Moment hierarchy for a compass-type model on the J₁–J₂–J₃ square lattice, K = (1, 0.2, 0.8)

Spins 1/2 with Pauli matrices σ = (X, Y, Z) sit on the infinite J₁–J₂–J₃ square lattice. Its 2D cell has two sites (A1, A2), and A2(1,0) is A2 shifted by (1,0) cells. Each cell's twelve bonds form three symmetry classes:
class 1, K₁ = 1: x-bonds A1–A2, A1–A2(1,0), A1–A2(0,1), A1–A2(1,1) (first neighbours, making a connected net)
class 2, K₂ = 0.2: y-bonds A1–A1(1,0), A1–A1(0,1); z-bonds A2–A2(1,0), A2–A2(0,1) (second neighbours, making separate nets)
class 3, K₃ = 0.8: y-bonds A1–A1(1,1), A1–A1(1,−1); z-bonds A2–A2(1,1), A2–A2(1,−1) (third neighbours, making separate nets)
H = Σ K σᵞᵢσᵞⱼ counts each bond once. Here γ is the bond's own axis. Bound the ground-state energy per site, e.

Bounds and proved ranges are rounded outwards (lower ends down, upper ends up). Gaps and percentages come from the printed numbers.

Let k₁, k₂, k₃ be the means of ⟨σᵞσᵞ⟩ over each class. Then e = 2k₁ + 0.4 k₂ + 1.6 k₃. A symmetry that permutes the bonds' axes permutes X, Y and Z with them, by a rotation that includes time reversal if the permutation is odd. Squares give a first bound. Products are symmetrized, so that anticommuting strings cancel, and a string outside H is bounded by ±1.
Call A1 site 0 and A2, A2(1,0), A2(0,1), A2(1,1), A1(1,0), A1(−1,0), A1(0,1), A1(0,−1), A1(1,1), A1(1,−1), A1(−1,1), A1(−1,−1) sites 1 to 12, with T₁ = X₀X₁+X₀X₂+X₀X₃+X₀X₄, T₂ = Y₀Y₅+Y₀Y₆+Y₀Y₇+Y₀Y₈ and T₃ = Y₀Y₉+Y₀Y₁₀+Y₀Y₁₁+Y₀Y₁₂. For V = 5.26 + T₁ + 0.15 T₂ + 0.8 T₃,
  0 ≤ V² = 27.6676 + 10.52 T₁ + 1.578 T₂ + 8.416 T₃ + T₁² + 0.3 T₁T₂ + 1.6 T₁T₃ + 0.0225 T₂² + 0.24 T₂T₃ + 0.64 T₃².
On average T₁ = 4k₁, T₂ = 4k₂, T₃ = 4k₃, T₁² ≤ 16, T₁T₂ = 0, T₁T₃ = 0, T₂² ≤ 8 + 8k₃, T₂T₃ ≤ 8 + 8k₂ and T₃² ≤ 16, so 42.08 k₁ + 8.232 k₂ + 33.844 k₃ ≥ −56.0076.
Multiplying by 0.04728 gives e ≥ −2.64804 + R, with the remainder R = 0.01046 k₁ + 0.0108 k₂ − 0.00015 k₃ (rounded away from zero). Since k₁ ≥ −1, k₂ ≥ −1 and k₃ ≤ 1, R ≥ −0.02141. So e ≥ −2.6695.

Any state bounds e from above. These repeat a unit along the given cell vectors, perhaps with commuting or disjoint gates on top, so that interval arithmetic can evaluate them on the infinite lattice.
optimized unit | repeated by | e ≤
two unentangled spins | (1,0) (0,1) | −2 + 10⁻⁶
two spins with 12 commuting gates exp(−iθSᶻSᶻ), one a bond, in local axes | (1,0) (0,1) | −2.0814
one 16-site cluster | (2,2) (2,−2) | −2.0428
one 16-site cluster joined by four 4-site gates | (2,2) (2,−2) | −2.0626

The matrix ⟨P†Q⟩ over any list of operators is positive semidefinite in every state. A ground state averaged over symmetries keeps its energy, so entries can be equated under translations and 16 point operations, and many vanish or coincide by spin symmetries and time reversal. Optimizing over the remaining entries, or moments, is a semidefinite program, whose dual certificate is verified in interval arithmetic. The list is centred on A1, with 1 included, and reach is the sum of an operator's sites' distances from the centre, in bonds. For example, with A1, A2, A1(1,0), A1(1,1) as sites 0 to 3, the matrix's real part includes
P \ Q | X₀ | X₁ | iZ₀Y₂ | iZ₀Y₃
X₀ | 1 | k₁ | k₂ | k₃
X₁ | k₁ | 1 | 0 | 0
iZ₀Y₂ | k₂ | 0 | 1 | k₂
iZ₀Y₃ | k₃ | 0 | k₂ | 1

rung | operators added (how many) | moments | e ≥ | relative gap to −2.0814 | uncertified k₁, k₂, k₃ | seconds
1 | X, Y, Z to reach 1 (39); H's own bond strings to reach 1 (12) | 18 | −2.5635 | 23% | −0.78, −0.01, −0.62 | <0.1
2 | X, Y, Z to reach 5 (663); H's own bond strings to reach 4 (178) | 540 | −2.5635 | 23% | −0.78, −0.01, −0.62 | 2
3 | other Pauli strings on bonds to reach 2 (336) | 1171 | −2.1056 | 1.2% | −0.93, −0.02, −0.15 | 6
4 | other Pauli strings on bonds to reach 4 (1424) | 3385 | −2.1050 | 1.1% | −0.93, −0.02, −0.15 | 37

Starting from rung 3's −2.1056, each group of operators is either dropped or extended by one shell, and the extensions' gains were used to choose rung 4:
operators | e ≥ if dropped | next reach (how many) | moments | e ≥ if extended
X, Y, Z | −2.1715 | not run | – | –
H's own bond strings | −2.1056 | 5 (314) | 1597 | −2.1056
other Pauli strings on bonds | −2.5635 | 3 (912) | 2457 | −2.1050
Dropping other Pauli strings on bonds costs most, 0.4579 or 1892% of that rung's gap. Of the extensions that were run, that of other Pauli strings on bonds gains most, 0.0006 or 2.5% of that rung's gap.

Rung 4 raises the −2.6695 worked out above to −2.1050, with a separate certificate that isn't printed. So −2.1050 ≤ e ≤ −2.0814, which is 0.0814 to 0.1050 below the unentangled state's −2. Minimizing and maximizing a mean under rung 3 and e ≤ −2.0814 bounds it too.
symmetry-averaged mean | rung 4, uncertified | best trial state | proved range
k₁ | −0.932 | −0.961 | −0.984 to −0.817
k₂ | −0.017 | −0.013 | −0.064 to 0.029
k₃ | −0.146 | −0.096 | −0.276 to −0.067

At other values of K₂, rung 3 and a state with commuting gates, its repeating unit and angles chosen afresh for each row, give these bounds, beside the rung's uncertified means:
K₂ | e ≥ | e ≤ | relative gap | k₁ | k₂ | k₃
−0.4 | −2.1158 | −2.0894 | 1.3% | −0.93 | 0.03 | −0.15
−0.2 | −2.1056 | −2.0814 | 1.2% | −0.93 | 0.02 | −0.15
0 | −2.1022 | −2.0788 | 1.1% | −0.93 | 0.00 | −0.15
0.4 | −2.1158 | −2.0894 | 1.3% | −0.93 | −0.03 | −0.15
0.6 | −2.1331 | −2.1032 | 1.4% | −0.92 | −0.05 | −0.14
1 | −2.1905 | −2.1498 | 1.9% | −0.91 | −0.09 | −0.12